Three-index conditions on a few orbitals: the H₅⁻ zigzag at 1 Å, (6e, 5o)

The 5 protons lie in order along a strip of equilateral triangles with the side 1 Å. H is the Coulomb Hamiltonian of 6 electrons in all 5 orbitals of STO-6G, taken as natural orbitals of the lowest ¹A₁. This finite model is defined by its integrals in double precision, and its lower bounds say nothing about the continuum.

Orbitals (C2v labels; main atomic weights):
1 (a₁): σ; H2/H4 1s 44%, H3 1s 29%
2 (b₂): σ; H1/H5 1s 77%, H2/H4 1s 23%
3 (a₁): σ*; H2/H4 1s 55%, H1/H5 1s 30%
4 (b₂): σ*; H2/H4 1s 77%, H1/H5 1s 23%
5 (a₁): σ*; H3 1s 56%, H1/H5 1s 43%

The determinant Φ with occupations |22200⟩ lies at −2.1472 hartree. E is H's lowest singlet eigenvalue, in millihartree (mEh) from there, and −E will be called the correlation energy. On which orbitals must T1 and T2′ be imposed to mend the DQG lower bound?

Energy bounds are rounded outwards (lower ones down, upper ones up). The gaps and percentages that follow come from the printed numbers.

⟨H⟩ is linear in the one- and two-electron density matrices (the moments), so its minimum under conditions that every state obeys is a lower bound, here certified in interval arithmetic. The minimizing moments are called the optimum. With annihilators a, occupations n = a†a and their total N, ⟨B†B⟩ ≥ 0 for any linear combination B of monomials aa (D), a†a† (Q) or a†a (G). For aaa (T1) or a†aa (T2), the three-electron terms cancel in ⟨B†B + BB†⟩ ≥ 0. T2′ is ⟨B†B + CC†⟩ ≥ 0, where C is of type a†aa and B adds single annihilators to it. The moments are spin-invariant, and obey the sum rules ⟨X(N − 6)⟩ = ⟨XS_z⟩ = 0 for X = 1 or a†a.

Full CI (28 ¹A₁ functions) gives a state Ψ with the leading weights |22200⟩ 0.951, |22020⟩ 0.015, |21111⟩ 0.012, |12102⟩ 0.0047, |22002⟩ 0.0044, |20202⟩ 0.0036 and occupations 1.987, 1.974, 1.941, 0.057, 0.042. Ψ proves E ≤ −69.0563 and is numerically exact, so a lower bound's gap to that is its own slack. DQG gives E ≥ −72.95 in 0.05 s, a gap of 3.8937 mEh, or 5.6% of the correlation energy.

Restricted to k orbitals, T1 and T2′ are matrices with one row for each operator, or k(2k² − k + 1) spin-adapted rows. The DQG optimum, with (uncertified) occupations 1.984, 1.971, 1.937, 0.061, 0.047, violates them by over 10⁻⁵ on 1 of the 10 pairs, 7 of the 10 triples and 5 of the 5 quadruples of orbitals. An eigenvalue is the least value of a condition's mean square over B with coefficients of norm 1. Each line below adds the conditions on one of the most violated sets to DQG, or on all sets of a size at once, as separate matrices.
orbitals | rows | lowest eigenvalue | E ≥ | DQG gap closed
{2,4} | 14 | −0.0040 | −72.71 | 6.2%
{2,3,4} | 48 | −0.0045 | −72.52 | 11%
{2,4,5} | 48 | −0.0043 | −72.36 | 15%
{1,2,4} | 48 | −0.0041 | −72.69 | 6.7%
{2,3,4,5} | 116 | −0.0056 | −71.60 | 35%
{1,2,4,5} | 116 | −0.0055 | −71.29 | 43%
{1,3,4,5} | 116 | −0.0049 | −72.14 | 21%
{1,2,3,4} | 116 | −0.0047 | −71.84 | 29%
all pairs | 140 | – | −72.71 | 6.2%
all triples | 480 | – | −72.18 | 20%
all quadruples | 580 | – | −70.334 | 67%

Now grow the best of those quadruples, 1, 2 [σ] and 4, 5 [σ*], by adding each time the orbital that exposes the lowest eigenvalue. The DQG optimum violates T1 on the set. Take B₁ = a₅↑a₄↓a₂↑ and B₂ = a₅↑a₄↑a₂↓ (braces are anticommutators).
rounded mean of | Ψ | DQG
{B₁†, B₁} = n₂↑n₄↓n₅↑ + (1−n₂↑)(1−n₄↓)(1−n₅↑) = 1 − n₂↑ − n₄↓ − n₅↑ + n₂↑n₄↓ + n₂↑n₅↑ + n₄↓n₅↑ | 0.00299 | 0.00291
{B₂†, B₂} = n₂↓n₄↑n₅↑ + (1−n₂↓)(1−n₄↑)(1−n₅↑) | 0.00144 | 0.00181
{B₁†, B₂} = [n₅↑ + (1−n₅↑)]a†₂↑a†₄↓a₄↑a₂↓ = a†₂↑a†₄↓a₄↑a₂↓ | 0.00187 | 0.00270
In the last column the cross term's size exceeds the Cauchy–Schwarz limit √(0.00291×0.00181) = 0.00230. For B = B₁ − B₂, ⟨B†B + BB†⟩ = 0.00291 + 0.00181 − 2×0.00270 = −0.00068, against 0.00069 in Ψ.
The DQG optimum violates T2′ on the set. Take B₁ = a†₄↓a₅↑a₄↑ and B₂ = a†₂↓a₅↑a₂↑.
rounded mean of | Ψ | DQG
{B₁†, B₁} = n₄↑(1−n₄↓)n₅↑ + (1−n₄↑)n₄↓(1−n₅↑) = n₄↓ − n₄↑n₄↓ + n₄↑n₅↑ − n₄↓n₅↑ | 0.0014 | 0.0011
{B₂†, B₂} = n₂↑(1−n₂↓)n₅↑ + (1−n₂↑)n₂↓(1−n₅↑) | 0.0029 | 0.0006
{B₁†, B₂} = [n₅↑ + (1−n₅↑)]a†₂↓a†₄↑a₄↓a₂↑ = a†₂↓a†₄↑a₄↓a₂↑ | 0.0019 | 0.0027
In the last column the cross term's size exceeds the Cauchy–Schwarz limit √(0.0011×0.0006) = 0.0008. For B = B₁ − B₂, ⟨B†B + BB†⟩ = 0.0011 + 0.0006 − 2×0.0027 = −0.0037, against 0.0005 in Ψ. With 116 rows on {1,2,4,5} (0.07 s), E ≥ −71.29: 43% of the DQG gap is closed.

Orbital 3 [σ*] comes last. The previous optimum violates T1 on the enlarged set. Take B₁ = a₄↑a₂↓a₂↑, B₂ = a₄↑a₃↑a₁↓ and B₃ = a₄↑a₃↓a₃↑.
rounded mean of | Ψ | optimum
{B₁†, B₁} = n₂↑n₂↓n₄↑ + (1−n₂↑)(1−n₂↓)(1−n₄↑) = 1 − n₂↑ − n₂↓ − n₄↑ + n₂↑n₂↓ + n₂↑n₄↑ + n₂↓n₄↑ | 0.0226 | 0.0227
{B₂†, B₂} = n₁↓n₃↑n₄↑ + (1−n₁↓)(1−n₃↑)(1−n₄↑) | 0.0085 | 0.0081
{B₃†, B₃} = n₃↑n₃↓n₄↑ + (1−n₃↑)(1−n₃↓)(1−n₄↑) | 0.0082 | 0.0048
{B₁†, B₂} = [n₄↑ + (1−n₄↑)]a†₂↑a†₂↓a₃↑a₁↓ = a†₂↑a†₂↓a₃↑a₁↓ | −0.0006 | −0.0010
{B₁†, B₃} = [n₄↑ + (1−n₄↑)]a†₂↑a†₂↓a₃↓a₃↑ = a†₂↑a†₂↓a₃↓a₃↑ | 0.0107 | 0.0108
{B₂†, B₃} = −[n₃↑n₄↑ − (1−n₃↑)(1−n₄↑)]a†₁↓a₃↓ = (1 − n₃↑ − n₄↑)a†₁↓a₃↓ | −0.0040 | −0.0038
For B = B₁ − B₂ − 2B₃, the last column gives ⟨B†B + BB†⟩ = 0.0227 + 0.0081 + 4×0.0048 + 2×0.0010 − 4×0.0108 − 4×0.0038 = −0.0064, against 0.0063 in Ψ.
The previous optimum violates T2′ on the enlarged set. Take B₁ = a†₅↓a₂↑a₁↑, B₂ = a†₂↓a₄↑a₂↑ and B₃ = a†₃↓a₅↑a₂↑.
rounded mean of | Ψ | optimum
{B₁†, B₁} = n₁↑n₂↑(1−n₅↓) + (1−n₁↑)(1−n₂↑)n₅↓ = n₅↓ + n₁↑n₂↑ − n₁↑n₅↓ − n₂↑n₅↓ | 0.9691 | 0.9680
{B₂†, B₂} = n₂↑(1−n₂↓)n₄↑ + (1−n₂↑)n₂↓(1−n₄↑) | 0.0080 | 0.0087
{B₃†, B₃} = n₂↑(1−n₃↓)n₅↑ + (1−n₂↑)n₃↓(1−n₅↑) | 0.0099 | 0.0077
{B₁†, B₂} = [n₂↑ + (1−n₂↑)]a†₁↑a†₂↓a₅↓a₄↑ = a†₁↑a†₂↓a₅↓a₄↑ | −0.0100 | −0.0081
{B₁†, B₃} = [n₂↑ + (1−n₂↑)]a†₁↑a†₃↓a₅↓a₅↑ = a†₁↑a†₃↓a₅↓a₅↑ | −0.0476 | −0.0518
{B₂†, B₃} = −[n₂↑ + (1−n₂↑)]a†₃↓a†₄↑a₅↑a₂↓ = −a†₃↓a†₄↑a₅↑a₂↓ | 0.0080 | 0.0081
For B = B₁ − 11B₂ + 14B₃, the last column gives ⟨B†B + BB†⟩ = 0.9680 + 121×0.0087 + 196×0.0077 + 22×0.0081 − 28×0.0518 − 308×0.0081 = −0.2371, against 0.3007 in Ψ. With 230 rows on {1,2,3,4,5} (0.2 s), E ≥ −69.0757: 99.5% of the DQG gap is closed, and 0.0194 mEh (0.028% of the correlation energy) is left.

Leaving one orbital out loses part of the full gain, from DQG to T1 and T2′ on all orbitals:
orbital | occupation in Ψ | E ≥ | share of the full gain lost
1 [σ] | 1.987 | −71.60 | 65%
2 [σ] | 1.974 | −72.14 | 79%
3 [σ*] | 1.941 | −71.29 | 57%
4 [σ*] | 0.057 | −72.20 | 81%
5 [σ*] | 0.042 | −71.84 | 71%